Exact dimer ground states of a spin-½ chain with two dimers per cell

Each cell n ∈ ℤ has spins aₙ, bₙ, cₙ and dₙ of length ½ (ħ = 1), in that order. With Tₙ = aₙ + bₙ and Uₙ = cₙ + dₙ,

H = D + λV, D = Σₙ [0.5 Tₙ² + 0.5 Uₙ²], V = Σₙ [bₙ·Tₙ₊₁ + dₙ·Tₙ₊₁ + 2 cₙ·Tₙ].

Singlets on these dimers have energy 0. Bracket the range −λ₋ ≤ λ ≤ λ₊ in which no state is lower.

Bounds are rounded outwards (lower ones down, upper ones up), but values after ≈ are rounded to the nearest. Percentages come from the printed bounds.

If C is a spin, or a sum of spins, outside a dimer of total spin T, and has length at most ℓ, then −r T²/2 ≤ C·T ≤ ℓ T²/2, with r = 1 for ℓ = ½ and ℓ + 1 otherwise, the triplet being the worst case. H ≥ 0 as long as each dimer's term in D pays for its terms in λV.

For λ > 0, the terms of V, grouped by dimer, obey (bₙ₋₁ + dₙ₋₁ + cₙ)·Tₙ + cₙ·Tₙ ≥ −(5/2 + 1) Tₙ²/2, so λ₊ ≥ 2/7. H is also the sum of the translates of

0.375 T₂² + 0.125 T₃² + 0.05 U₁² + 0.45 U₂² + λ[0.5 b₁·T₂ + 0.5 b₂·T₃ + 0.5 d₁·T₂ + 0.5 d₂·T₃ + 2 c₂·T₂],

which on b₁…b₃ first turns negative at |λ| = 0.4339 for total spin ½, 0.4553 for 3/2, 0.6135 for 5/2 and 1.2500 for 7/2 (and no sooner for any other), so λ₊ ≥ 0.433.

Any state with ⟨λV⟩ < 0 wins once |λ| > ⟨D⟩/|⟨V⟩|. Trial states that gained little or nothing are left out. As a product state that repeats every two cells, couple a₁ + d₁ (spin 1) with c₁ to total spin ½, pointing up, so that, for example, ⟨a₁·c₁⟩ = −1/2, ⟨aᶻ₁⟩ = 1/3 and ⟨cᶻ₁⟩ = −1/6; likewise a₂ + d₂ with c₂, pointing down; point b₁ up and b₂ down. Per cell this has ⟨D⟩ = 7/6 and ⟨V⟩ = −67/36, so λ₊ ≤ 42/67 ≈ 0.6269. The best state of a finite run, with singlets elsewhere, gives λ₊ ≤ 0.5445 on a₁…d₂ (total spin 0), 0.5237 on c₁…d₃ (0) and 0.4992 on a₁…d₃ (0). Matrix-product states of bond dimension χ give λ₊ ≤ 1.3442/2.8614 ≤ 0.4698 (χ = 4), 1.2048/2.6760 ≤ 0.4503 (χ = 8) and 1.1684/2.6006 ≤ 0.4493 (χ = 16). The shares printed above for b₁…b₃ are rounded, so its optimized bound below is higher. Sharing each term among its copies in a cluster, equally or optimally, gives these lower bounds on λ₊:

best cluster tried of each length | equal shares | optimized | short of 0.4493 by | time
a₁…b₂ | 0.392 | 0.393 | 13% | 0.03 s
b₁…d₂ | 0.404 | 0.414 | 7.9% | 0.03 s
a₁…d₂ | 0.397 | 0.415 | 7.6% | 0.04 s
b₁…b₃ | 0.305 | 0.434 | 3.4% | 0.06 s
a₁…b₃ | 0.406 | 0.438 | 2.5% | 0.2 s
b₁…d₃ | 0.421 | 0.439 | 2.3% | 0.5 s
a₁…d₃ | 0.4089 | 0.4412 | 1.8% | 3 s

So 0.4412 ≤ λ₊ ≤ 0.4493. The lower bound comes from the row a₁…d₃, and the upper from the state with χ = 16, by separate certificates that are not printed.

For λ < 0, the terms of −V, grouped by dimer, obey −(bₙ₋₁ + dₙ₋₁ + cₙ)·Tₙ − cₙ·Tₙ ≥ −(3/2 + 1/2) Tₙ²/2, so λ₋ ≥ 1/2. H is also the sum of the translates of

0.24 T₁² + 0.26 T₂² + 0.5 U₁² + λ[b₁·T₂ + d₁·T₂ + 1.96 c₁·T₁ + 0.04 c₂·T₂],

which on a₁…c₂ first turns negative at |λ| = 0.7428 for total spin ½, 0.7403 for 3/2, 0.8382 for 5/2 and 1.0000 for 7/2, so λ₋ ≥ 0.74.

As a product state that repeats every cell, point a₁, b₁, c₁, d₁ up. Per cell this has ⟨D⟩ = 2 and ⟨V⟩ = 2, so λ₋ ≤ 1. Finite runs give λ₋ ≤ 0.8237 on a₁…d₂ (total spin 1), 0.8080 on c₁…d₃ (1) and 0.7855 on a₁…d₃ (1). Matrix-product states give λ₋ ≤ 0.58375/0.74675 ≤ 0.7818 (χ = 8) and 0.59362/0.76328 ≤ 0.7778 (χ = 16). The shares printed above for a₁…c₂ are rounded, so its optimized bound below is higher. Clusters give these lower bounds on λ₋:

best cluster tried of each length | equal shares | optimized | short of 0.7778 by | time
a₁…b₂ | 0.735 | 0.740 | 4.9% | 0.02 s
a₁…c₂ | 0.516 | 0.741 | 4.7% | 0.03 s
a₁…d₂ | 0.570 | 0.741 | 4.7% | 0.04 s
d₁…d₃ | 0.639 | 0.741 | 4.7% | 0.05 s
a₁…b₃ | 0.597 | 0.754 | 3.1% | 0.1 s
a₁…c₃ | 0.564 | 0.755 | 2.9% | 0.5 s
a₁…d₃ | 0.637 | 0.755 | 2.9% | 3 s

So 0.755 ≤ λ₋ ≤ 0.7778. The lower bound comes from the row a₁…c₃, and the upper from the state with χ = 16, by separate certificates that are not printed.